Particular solutions in a convex quadrilateral

The vertices are A(0, 0), B(4, 0), C(3, 2) and D(0, 1), anticlockwise. Enclose the lowest eigenvalues of the continuum −∇² with hard walls.

Bounds are rounded outwards (lower ones down, upper ones up), and the relative error ε is rounded up.

In polar coordinates about a corner, with θ = 0 on the next side and continuous across the polygon, write [ν] = J_ν(2.17r) sin νθ. If ν is a multiple of 180°/angle, this vanishes on both adjacent sides. The sum u of the terms below solves −∇²u = 2.17²u exactly, and is fitted to be small on the walls. Every fit starts from an accurate finite-element estimate of the level.

corner | angle | terms | r, θ at (2.2, 0.8) | value there
A | 90° | 0.11[2] − 0.17[4] | 2.341, 20.0° | −0.065
B | 63.43° | 0.98[2.838] − 0.6[5.675] | 1.970, 39.5° | 0.433
C | 98.13° | 1.08[1.834] + 0.25[3.669] + 0.26[5.503] | 1.442, 37.9° | 0.523
D | 108.43° | 0.34[1.660] − 0.19[3.320] + 0.18[4.980] | 2.209, 84.8° | 0.108

side | u at its midpoint, corner by corner | proved bound on its size along the side
AB | 0.0121 − 0.0081 = 0.0040 | 0.014
BC | 0.0042 − 0.0039 = 0.0003 | 0.014
CD | 0.0202 − 0.0284 = −0.0082 | 0.015
DA | 0.0071 − 0.0024 = 0.0047 | 0.0095

On the disc of radius 0.8 about (2.2, 0.8), the angular mean of u is 0.999 J₀(2.17r), whose square integrates to 0.999²π×0.8²(J₀² + J₁²), with J₀ = 0.377 and J₁ = 0.580 at the rim. So ‖u‖ ≥ 0.979. Then ε = (wall maximum)√area/‖u‖ ≤ 0.015√5.5/0.979 ≤ 0.036, and Moler–Payne puts a level between 2.17²/(1 ± ε), in [4.54, 4.89]. It is λ₁, since finite elements prove λ₂ ≥ 7.79. Longer sums, with the wavenumber refitted, give:

terms | relative error ε | lower | upper | time
16 | 0.0092 | 4.680 | 4.768 | 0.1 s
24 | 5.6×10⁻⁵ | 4.72525 | 4.72578 | 0.2 s
32 | 1.7×10⁻⁶ | 4.725507 | 4.725524 | 0.2 s
40 | 2.0×10⁻⁷ | 4.7255141 | 4.7255161 | 0.2 s

With one corner left out and all 32 terms placed at the others, ε is 0.0016 without D (ν = 1.660), 0.0014 without C (ν = 1.834), 3.9×10⁻⁵ without B (ν = 2.838) and 2.9×10⁻⁵ without A (ν = 2).

Higher levels are enclosed in the same way, and numbered by finite-element bounds on their neighbours.

level | the one before ≤ | the next ≥ | ε, 40 terms | enclosure
2 | 4.73 | 11.7 | 9.7×10⁻⁷ | 7.852331 to 7.852348
3 | 7.86 | 14.2 | 5.2×10⁻⁶ | 11.89476 to 11.89489
4 | 11.9 | 17.1 | 1.5×10⁻⁵ | 14.48981 to 14.49026